Delsarte–Yudin bounds for 11 particles on the sphere S² with the soft-core repulsion 1/(1 + (r/0.8)³)

N = 11 classical particles lie on the unit sphere in ℝ³, and r is the chord between two. The energy E sums 1/(1 + (r/0.8)³) over all 55 pairs, and E₀ is its minimum. Particles may coincide.

Bounds, including those on the energy's second difference in N, are rounded outwards (lower ones down, upper ones up). Gaps and the slack on the trial come from the printed bounds.

Write 1/(1 + (r/0.8)³) as f(t), with t = x·y = 1 − r²/2. The zonal polynomials of S² are P₁ = t, P₂ = (3t² − 1)/2, P₃ = (5t³ − 3t)/2, P₄ = (35t⁴ − 30t² + 3)/8, P₅ = (63t⁵ − 70t³ + 15t)/8, … By the addition theorem, each structure factor S_k = 1 + (2/11) Σ_pairs P_k(t) is a sum of squares. For h = Σ c_k P_k,
E = 60.5 c₀ − 5.5 h(1) + Σ_pairs (f − h) + 5.5 Σ_(k≥1) c_k S_k,
so E₀ ≥ 60.5 c₀ − 5.5 h(1) if h ≤ f and c₁, c₂, … ≥ 0. Numerically f = 0.261 + 0.362 P₁ + 0.252 P₂ + 0.127 P₃ + 0.0448 P₄ + 0.00372 P₅ − 0.0111 P₆ − 0.0129 P₇ − 0.0102 P₈ + … The negative P₆ term rules out h = f.

Linear programs find h, and interval arithmetic proves h ≤ f. The dual optimum (uncertified) gives a particle w partners at each contact point t, and its first negative S_k shows the least degree worth trying next.
degree | t (w) with w ≥ 0.01 | f(t) | lower bound | next S_k ≤ −0.002 (k ≤ 30) | seconds
1 | −0.1 (10) | 0.136 | 7.45 | S₂ = −3.9 | 0.02
2 | −1 (2.4), 0.185 (7.6) | 0.06, 0.197 | 9.044 | S₃ = −3.4 | 0.05
3 | −0.651 (4.6), 0.366 (5.4) | 0.079, 0.264 | 9.843 | S₄ = −1.2 | 0.03
4 | −1 (0.81), −0.489 (4.4), 0.409 (4.8) | 0.06, 0.091, 0.285 | 9.9715 | S₇ = −0.66 | 0.03
7 | −0.972 (0.95), −0.475 (4.3), 0.411 (4.8) | 0.061, 0.092, 0.286 | 9.9744 | S₈ = −0.62 | 0.04
9 | −0.993 (0.75), −0.648 (1.4), −0.418 (3.2), 0.413 (4.7) | 0.06, 0.079, 0.097, 0.287 | 9.9779 | S₁₄ = −0.20 | 0.04
14 | −1 (0.55), −0.966 (0.21), −0.643 (1.4), −0.417 (3.1), 0.413 (4.7) | 0.06, 0.062, 0.079, 0.097, 0.287 | 9.9779 | – | 0.06

The best of 300 descents has, numerically, the point group C2v and 5 kinds of site (4 + 2 + 2 + 2 + 1), with t from −0.999 to 0.526. Its S_k start 1.7×10⁻⁶, 0.0041, 0.020, 0.12, 1.3, 3.2, 0.33, 0.23. Its verified energy gives 9.9779 ≤ E₀ ≤ 10.0428. Random positions average 14.351, so the correlation energy (the amount that the upper bound saves) is 4.308. Relative to the correlation energy, the gap is 60% at degree 1, 23% at 2, 4.6% at 3, 1.7% at 4, 1.6% at 7, 1.5% at 9 and 1.5% at 14.

A short certificate is exactly
h = 0.24565 + 0.3255 P₁ + 0.2073 P₂ + 0.0891 P₃ + 0.0218 P₄,
with h ≤ f proved on 15 subintervals. It has h(1) = 0.88935 against f(1) = 1, so E₀ ≥ 9.9704. Its slack on the trial is 0.0724. From unrounded values, the S_k supply 40.8% of that, including S₂ (6.5%), S₃ (13.7%) and S₄ (20.6%). The table shares out the rest, assigning the trial's pairs to the nearest local minimum of f − h.
t | P₁, P₂, P₃, P₄ | f | h | pairs | share of slack
−1 | −1, 1, −1, 1 | 0.06015 | 0.06015 | 6 | 6.5%
−0.492 | −0.492, −0.137, 0.44, −0.276 | 0.09035 | 0.09033 | 22 | 8.3%
0.41 | 0.41, −0.248, −0.443, −0.132 | 0.28543 | 0.28541 | 27 | 44.4%
1 | 1, 1, 1, 1 | 1.00000 | 0.88935 | 0 | 0%

The same h gives E₀ ≥ 0.122825N² − 0.444675N for every N.
N | lower | upper
9 | 5.9467 | 6.0217
10 | 7.8357 | 7.8768
11 | 9.9704 | 10.0428
12 | 12.35070 | 12.35942
13 | 14.976 | 15.101
With the best bounds for 11, this puts E₀(12) − 2E₀(11) + E₀(10) between 0.10 and 0.29.